Local energies for two electrons on a wheel with seven spokes

The bonds ⟨ij⟩ are 1–2, 1–7, 1–8, 2–3, 2–8, 3–4, 3–8, 4–5, 4–8, 5–6, 5–8, 6–7, 6–8, 7–8. An up and a down electron hop with amplitude −t, and have energy U on the same site and V on bonded sites. Enclose the lowest eigenvalue E₀ for
  (a) t = 2; U = 4; V = 3
  (b) t = 1; U = 12; V = 2
  (c) t = 1; U = 2; V = 0

Bounds are rounded outwards (lower ones down, upper ones up). Percentages come from the rounded numbers as printed.

(a) Let ψ depend on the particles' sites, in the order named. No off-diagonal element is positive, so by Perron–Frobenius some ground state is nonnegative and has every symmetry. Up to the site permutations (1 2 3 4 5 6 7) and (1 2)(3 7)(4 6), and exchanging the electrons, the amplitudes (with their weights) are ψ₁ on [1,1] (7), ψ₂ on [1,2] (14), ψ₃ on [1,3] (14), ψ₄ on [1,4] (14), ψ₅ on [1,8] (14), ψ₆ on [8,8] (1). The weight w counts the configurations that share an amplitude. H is symmetric for the squared norm Σ wψ², and ⟨H⟩ = Σ wψ(Hψ)/Σ wψ². On the amplitudes, H acts as
  (Hψ)₁ = 4ψ₁ − 8ψ₂ − 4ψ₅
  (Hψ)₂ = −4ψ₁ + 3ψ₂ − 4ψ₃ − 4ψ₅
  (Hψ)₃ = −4ψ₂ − 4ψ₄ − 4ψ₅
  (Hψ)₄ = −4ψ₃ − 4ψ₄ − 4ψ₅
  (Hψ)₅ = −2ψ₁ − 4ψ₂ − 4ψ₃ − 4ψ₄ − ψ₅ − 2ψ₆
  (Hψ)₆ = −28ψ₅ + 4ψ₆
The row sums are −8, −9, −12, −12, −17, −24, so E₀ ≥ −24 (Gershgorin).

For any positive ψ, the lowest level is a weighted average of the entry-by-entry ratios Hψ/ψ, as the overlap of ψ with that nonnegative ground state shows. So the least ratio is a lower bound (Barta), while ⟨H⟩ is an upper bound. ψ = (2, 2, 2, 2, 3, 5) gives Hψ = (−20, −22, −28, −28, −41, −64), with ratios of about −10, −11, −14, −14, −13.67, −12.8. The least gives E₀ ≥ −14, and ⟨H⟩ = (−280 − 616 − 784 − 784 − 1722 − 320)/(28 + 56 + 56 + 56 + 126 + 25) = −4506/347 ≤ −12.9855.

ψ = (4, 4, 5, 5, 7, 12) gives Hψ = (−44, −52, −64, −68, −95, −148), with ratios of about −11, −13, −12.8, −13.6, −13.57, −12.33. The least gives E₀ ≥ −68/5 = −13.6, and ⟨H⟩ = (−1232 − 2912 − 4480 − 4760 − 9310 − 1776)/(112 + 224 + 350 + 350 + 686 + 144) ≤ −13.1136.

ψ = (23, 25, 32, 34, 46, 75) gives Hψ = (−292, −329, −420, −448, −606, −988), with ratios of about −12.70, −13.16, −13.125, −13.18, −13.17, −13.17. The least gives E₀ ≥ −224/17 ≥ −13.1765, and ⟨H⟩ = (−47012 − 115150 − 188160 − 213248 − 390264 − 74100)/(3703 + 8750 + 14336 + 16184 + 29624 + 5625) ≤ −13.1412.

Hence −13.1765 ≤ E₀ ≤ −13.1412, a gap of 0.27% of the trial energy's depth below the best unsymmetrized configuration (at 0). Numerically (uncertified) E₀ ≈ −13.1419, so the lower bound has 98% of the slack.

(b) Now
  (Hψ)₁ = 12ψ₁ − 4ψ₂ − 2ψ₅
  (Hψ)₂ = −2ψ₁ + 2ψ₂ − 2ψ₃ − 2ψ₅
  (Hψ)₃ = −2ψ₂ − 2ψ₄ − 2ψ₅
  (Hψ)₄ = −2ψ₃ − 2ψ₄ − 2ψ₅
  (Hψ)₅ = −ψ₁ − 2ψ₂ − 2ψ₃ − 2ψ₄ − ψ₆
  (Hψ)₆ = −14ψ₅ + 12ψ₆
The row sums are 6, −4, −6, −6, −8, −2, so E₀ ≥ −8.

ψ = (2, 3, 5, 5, 5, 4) gives Hψ = (2, −18, −26, −30, −32, −22), with ratios 1, −6, −5.2, −6, −6.4, −5.5. The least gives E₀ ≥ −32/5 = −6.4, and ⟨H⟩ = (28 − 756 − 1820 − 2100 − 2240 − 88)/(28 + 126 + 350 + 350 + 350 + 16) = −1744/305 ≤ −5.7180.

ψ = (5, 11, 17, 19, 20, 16) gives Hψ = (−24, −62, −100, −112, −115, −88), with ratios of about −4.8, −5.64, −5.88, −5.89, −5.75, −5.5. The least gives E₀ ≥ −112/19 ≥ −5.8948, and ⟨H⟩ = (−840 − 9548 − 23800 − 29792 − 32200 − 1408)/(175 + 1694 + 4046 + 5054 + 5600 + 256) ≤ −5.8001.

ψ = (18, 41, 66, 75, 76, 60) gives Hψ = (−100, −238, −384, −434, −442, −344), with ratios of about −5.56, −5.80, −5.82, −5.79, −5.82, −5.73. The least gives E₀ ≥ −64/11 ≥ −5.8182, and ⟨H⟩ = (−12600 − 136612 − 354816 − 455700 − 470288 − 20640)/(2268 + 23534 + 60984 + 78750 + 80864 + 3600) ≤ −5.8026.

Hence −5.8182 ≤ E₀ ≤ −5.8026, a gap of 0.27% of the trial energy's depth below the best unsymmetrized configuration (at 0). Numerically E₀ ≈ −5.8027, so the lower bound has over 99% of the slack.

(c) Now
  (Hψ)₁ = 2ψ₁ − 4ψ₂ − 2ψ₅
  (Hψ)₂ = −2ψ₁ − 2ψ₃ − 2ψ₅
  (Hψ)₃ = −2ψ₂ − 2ψ₄ − 2ψ₅
  (Hψ)₄ = −2ψ₃ − 2ψ₄ − 2ψ₅
  (Hψ)₅ = −ψ₁ − 2ψ₂ − 2ψ₃ − 2ψ₄ − 2ψ₅ − ψ₆
  (Hψ)₆ = −14ψ₅ + 2ψ₆
The row sums are −4, −6, −6, −6, −10, −12, so E₀ ≥ −12.

ψ = (1, 1, 1, 1, 2, 3) gives Hψ = (−6, −8, −8, −8, −14, −22), with ratios of about −6, −8, −8, −8, −7, −7.33. The least gives E₀ ≥ −8, and ⟨H⟩ = (−42 − 112 − 112 − 112 − 392 − 66)/(7 + 14 + 14 + 14 + 56 + 9) = −22/3 ≤ −7.3333.

ψ = (6, 7, 7, 7, 12, 18) gives Hψ = (−40, −50, −52, −52, −90, −132), with ratios of about −6.67, −7.14, −7.43, −7.43, −7.5, −7.33. The least gives E₀ ≥ −15/2 = −7.5, and ⟨H⟩ = (−1680 − 4900 − 5096 − 5096 − 15120 − 2376)/(252 + 686 + 686 + 686 + 2016 + 324) ≤ −7.3694.

ψ = (22, 27, 29, 29, 49, 73) gives Hψ = (−162, −200, −210, −214, −363, −540), with ratios of about −7.36, −7.41, −7.24, −7.38, −7.41, −7.40. The least gives E₀ ≥ −363/49 ≥ −7.4082, and ⟨H⟩ = (−24948 − 75600 − 85260 − 86884 − 249018 − 39420)/(3388 + 10206 + 11774 + 11774 + 33614 + 5329) ≤ −7.3750.

Hence −7.4082 ≤ E₀ ≤ −7.3750, a gap of 0.45% of the trial energy's depth below the best unsymmetrized configuration (at 0). Numerically E₀ ≈ −7.3755, so the lower bound has 98% of the slack.